N–H stretches of 2-aminooxazole with 3 quanta

In 2-aminooxazole (SMILES Nc1ncco1), take 2 N–H bonds that share their N atom, namely those of the NH₂ group, and no other motion. With Δrᵢ a bond's extension and Morse parameters a = (2.12, 2.13) Å⁻¹, let xᵢ = aᵢΔrᵢ ∈ ℝ, pᵢ = −i∂/∂xᵢ and yᵢ = 1 − exp(−xᵢ). Masses, angles and B3LYP/def2-SVP force constants, rounded, give in cm⁻¹

H = 80.6p₁² + 81.3p₂² − 4.63p₁p₂ + 41600y₁² + 41000y₂² − 340y₁y₂.

With eigenvalues E₀ ≤ E₁ ≤ … counted by multiplicity, enclose the cluster E₆ to E₉, in which the bonds share 3 quanta. All claims are about this model, not about experiment.

Bounds, including derived ones and the highest Ritz value, are rounded outwards (lower ones down, upper ones up), and the fraction paid for each cross term is rounded up. Percentages come from the printed numbers.

Uncoupled, the Morse levels are 3662.218(v + ½) − 80.6(v + ½)² for bond 1 and 3651.465(v + ½) − 81.3(v + ½)² for bond 2. In products of those states the cluster's diagonal energies are 13634.7 for |30⟩; 13943.6 for |21⟩; 13930.0 for |12⟩; 13594.0 for |03⟩. Moving one quantum gives elements such as ⟨30|H|21⟩ = −89.9, ⟨21|H|12⟩ = −103.9 and ⟨12|H|03⟩ = −89.8; for harmonic bonds 1 and 2 with a single quantum it would be −2.315·22.59 − 170/22.59 = −59.8, where 22.59 is the geometric mean of √(41600/80.6) and √(41000/81.3). The eigenvalues of this block are the usual local-mode estimate, and are not bounds.

To count levels, pay for each cross term out of its two squares (2|ab| ≤ a² + b²). That leaves 0.971 of the pᵢ² terms and 0.995 of the yᵢ² terms, so H is at least a sum of Morse oscillators with levels 3599.692(v + ½) − 78.2626(v + ½)² for bond 1 and 3589.123(v + ½) − 78.9423(v + ½)² for bond 2. It gives E₆ ≥ 13375.1, which is 191 too low. But it has just 10 states with at most 3 quanta, and the lowest of the others, |04⟩, proves E₁₀ ≥ 16332.7.

That is 2275 above the highest Ritz value in those 10 products, 14058.15, so Temple's inequality, with that Ritz vector's variance, gives E₉ ≥ 14053.78. For the other levels it would divide by spacings inside the cluster. Lehmann's method needs only the outer gap: if (H − λ)(H − 16332.7) is negative on a j-dimensional space, then E_(10−j) > λ. The table gives the distance between Lehmann's and Ritz's bounds before rounding (but with their floating-point margins), for three levels and for the widest in the cluster, which is also given relative to the cluster's spread of 490.

quanta in the basis | functions | E₀ | E₆ | E₉ | widest | widest/spread | time
≤ 3 | 10 | 0.0011 | 2.7 | 4.4 | 5.1 | 1.0% | 20 ms
≤ 5 | 21 | 1.1×10⁻⁵ | 0.51 | 0.25 | 0.71 | 0.14% | 20 ms
≤ 7 | 36 | 4.1×10⁻⁷ | 0.013 | 0.0055 | 0.013 | 0.0027% | 30 ms
≤ 9 | 55 | 1.8×10⁻⁷ | 0.00048 | 0.00021 | 0.00048 | 9.8×10⁻⁵% | 40 ms

The best enclosures are 3615.93344 ≤ E₀ ≤ 3615.93345 and the following. The last column is the Ritz state's weight on products with all quanta in one bond, uncertified.

level | enclosure | block's eigenvalue | which is | weight
E₆ | [13566.3640, 13566.3646] | 13567.313 | too high | 0.91
E₇ | [13608.7538, 13608.7544] | 13609.81 | too high | 0.93
E₈ | [13865.9785, 13865.9790] | 13867.52 | too high | 0.12
E₉ | [14056.3850, 14056.3854] | 14057.60 | too high | 0.04

The same calculation encloses the lower clusters. The lowest 2 levels of a cluster span [112.39, 112.40] with 1 quantum, [62.487, 62.488] with 2 and [42.389, 42.391] with 3. So for these N–H bonds the span provably shrinks from 1 to 3 quanta.

Gaps and ratios use the printed bounds unless stated. Intermediate decimals and uncertified values are each rounded from full precision.